Consistent marginals for the spin-1 XXZ bond-alternating chain with a field along x

Each cell n ∈ ℤ has spins aₙ and bₙ of length 1 (ħ = 1), and

H = Σₙ [aˣₙbˣₙ + aʸₙbʸₙ + 2 (aᶻₙbᶻₙ + bˣₙaˣₙ₊₁ + bʸₙaʸₙ₊₁) + 4 bᶻₙaᶻₙ₊₁ − 3 (aˣₙ + bˣₙ)].

Bound the ground-state energy per cell, e, by requiring a cluster's density matrix to look translation invariant.

Gaps and percentages come from the printed, rounded numbers, unless stated otherwise.

On the consecutive sites a₁, b₁, a₂, sharing each term equally among its copies gives

K = aˣ₁bˣ₁ + aʸ₁bʸ₁ + 2 (aᶻ₁bᶻ₁ + bˣ₁aˣ₂ + bʸ₁aʸ₂) + 4 bᶻ₁aᶻ₂ − (3/2) (aˣ₁ + aˣ₂) − 3 bˣ₁,

whose translates add up to H. The lowest of the 27 levels of K is −7.9259. So e ≥ −7.926 (bounds are verified and rounded outwards). Averaged over translations, the true state has the same reduced density matrix (marginal) on a₁ and a₂, and minimizing ⟨K⟩ under that condition raises the bound to −7.719. To see what matters, each row below requires one more operator to have the same mean on all its copies in the cluster. Each was picked for its gain and simplicity, from up to 13 tried at that step.

operator | copies' means in the previous optimal density matrix | e ≥ | part of the full gain so far | lost if only this row is dropped (from unrounded values)
aˣₙ | 0.63, 0.13 | −7.743 | 88% | 61%
(aᶻₙ)² | 0.896, 0.861 | −7.725 | 97% | 10%
(aˣₙ)² | 0.526, 0.560 | −7.719 | 100% | 3%

The multipliers of these conditions add terms that cancel between translates. Rounded, they give the certificate

K′ = aˣ₁bˣ₁ + aʸ₁bʸ₁ + 2 aᶻ₁bᶻ₁ + 2 (bˣ₁aˣ₂ + bʸ₁aʸ₂) + 4 bᶻ₁aᶻ₂ − 0.4 aˣ₁ − 2.6 aˣ₂ − 3 bˣ₁ + (aᶻ₁)² − (aᶻ₂)² − 0.4 (aˣ₁)² + 0.4 (aˣ₂)².

The lowest of the 27 levels of K′ is −7.7189. So e ≥ −7.719.

On b₁…a₃, equal shares give −7.711, and equal marginals on b₁a₂ and b₂a₃ give −7.479.

operator | copies' means in the previous optimal density matrix | e ≥ | part of the full gain so far | lost if only this row is dropped (from unrounded values)
aˣₙ | 0.10, 0.47 | −7.597 | 49% | 8%
bˣₙ | 0.43, 0.12 | −7.518 | 83% | 3%
bˣₙ(aˣₙ₊₁)² | 0.089, 0.037 | −7.508 | 88% | 0.5%
(aᶻₙ)² | 0.892, 0.914 | −7.503 | 90% | 7%
(bᶻₙ)² | 0.917, 0.891 | −7.491 | 95% | 0.2%
(bᶻₙ)²(aˣₙ₊₁)² | 0.505, 0.483 | −7.488 | 96% | 3%
bˣₙaˣₙ₊₁ | −0.135, −0.146 | −7.484 | 98% | 1%

Rounded, the multipliers of these conditions give

K″ = aˣ₂bˣ₂ + aʸ₂bʸ₂ + 2 aᶻ₂bᶻ₂ + bˣ₁aˣ₂ + bʸ₁aʸ₂ + bˣ₂aˣ₃ + bʸ₂aʸ₃ + 2 bᶻ₁aᶻ₂ + 2 bᶻ₂aᶻ₃ − 2.75 aˣ₂ − 0.25 aˣ₃ − bˣ₁ − 2 bˣ₂ − 0.25 bˣ₁(aˣ₂)² + 0.25 bˣ₂(aˣ₃)² − 1.5 (aᶻ₂)² + 1.5 (aᶻ₃)² + 0.25 (bᶻ₁)² − 0.25 (bᶻ₂)² + 0.5 (bᶻ₁)²(aˣ₂)² − 0.5 (bᶻ₂)²(aˣ₃)² + 0.75 bˣ₁aˣ₂ − 0.75 bˣ₂aˣ₃.

The lowest of the 81 levels of K″ is −7.4931. So e ≥ −7.494. The last row's −7.484 uses the multipliers before rounding, and the full −7.479 uses all the conditions, in separate certificates.

Matrix-product states of bond dimension χ give e ≤ −7.420 (χ = 2), −7.429 (χ = 4) and −7.430 (χ = 8 to 32). The best product state found has −7.000, so the correlation energy is about 0.430. The table's three lower bounds impose no condition, equal means for the terms of H, and equal marginals. The gap from the third to −7.430 is given relative to the correlation energy.

best cluster tried of each length | states | no condition | terms of H | marginals | gap | time
a₁b₁a₂ | 27 | −7.926 | −7.743 | −7.719 | 67% | 0.02 s
b₁…a₃ | 81 | −7.711 | −7.518 | −7.479 | 11% | 0.05 s
a₁…a₃ | 243 | −7.684 | −7.453 | −7.442 | 2.8% | 2 s

Hence −7.442 ≤ e ≤ −7.430. The lower bound comes from the marginals on a₁…a₃, by a separate certificate that is not printed. On a₁…a₃, operators outside H close 48% of the gap left at −7.453.

uncertified mean | optimum on 3 spins | on 5 | trial state
aˣₙbˣₙ + aʸₙbʸₙ | −0.484 | −0.130 | −0.104
aᶻₙbᶻₙ | −0.779 | −0.807 | −0.816
bˣₙaˣₙ₊₁ + bʸₙaʸₙ₊₁ | −0.484 | −0.348 | −0.327
bᶻₙaᶻₙ₊₁ | −0.780 | −0.836 | −0.842
aˣₙ | 0.367 | 0.277 | 0.279
bˣₙ | 0.162 | 0.275 | 0.279
(aᶻₙ)² | 0.872 | 0.907 | 0.912
(aˣₙ)² | 0.551 | 0.549 | 0.551

The optimum has entropy under 0.01 bits on a₁b₁a₂ but 1.20 on a₁, a drop that no translation-invariant state can have. On a₁…a₃ the drop is 0.41 bits.

With coefficient g on O = aˣₙ + bˣₙ, equal marginals within a₁…a₃ and freshly optimized trial states with χ ≤ 16 give:

g | e ≥ | e ≤ | product state | gap | ⟨O⟩ at the optimum | in the trial state
−0.75 | −6.693 | −6.669 | −6.062 | 4.0% | 0.131 | 0.131
−1.5 | −6.838 | −6.817 | −6.250 | 3.7% | 0.254 | 0.265
−3 | −7.442 | −7.430 | −7.000 | 2.8% | 0.552 | 0.557
−4.5 | −8.517 | −8.504 | −8.250 | 5.1% | 0.884 | 0.880
−6 | −10.099 | −10.085 | −10.000 | 16% | 1.228 | 1.234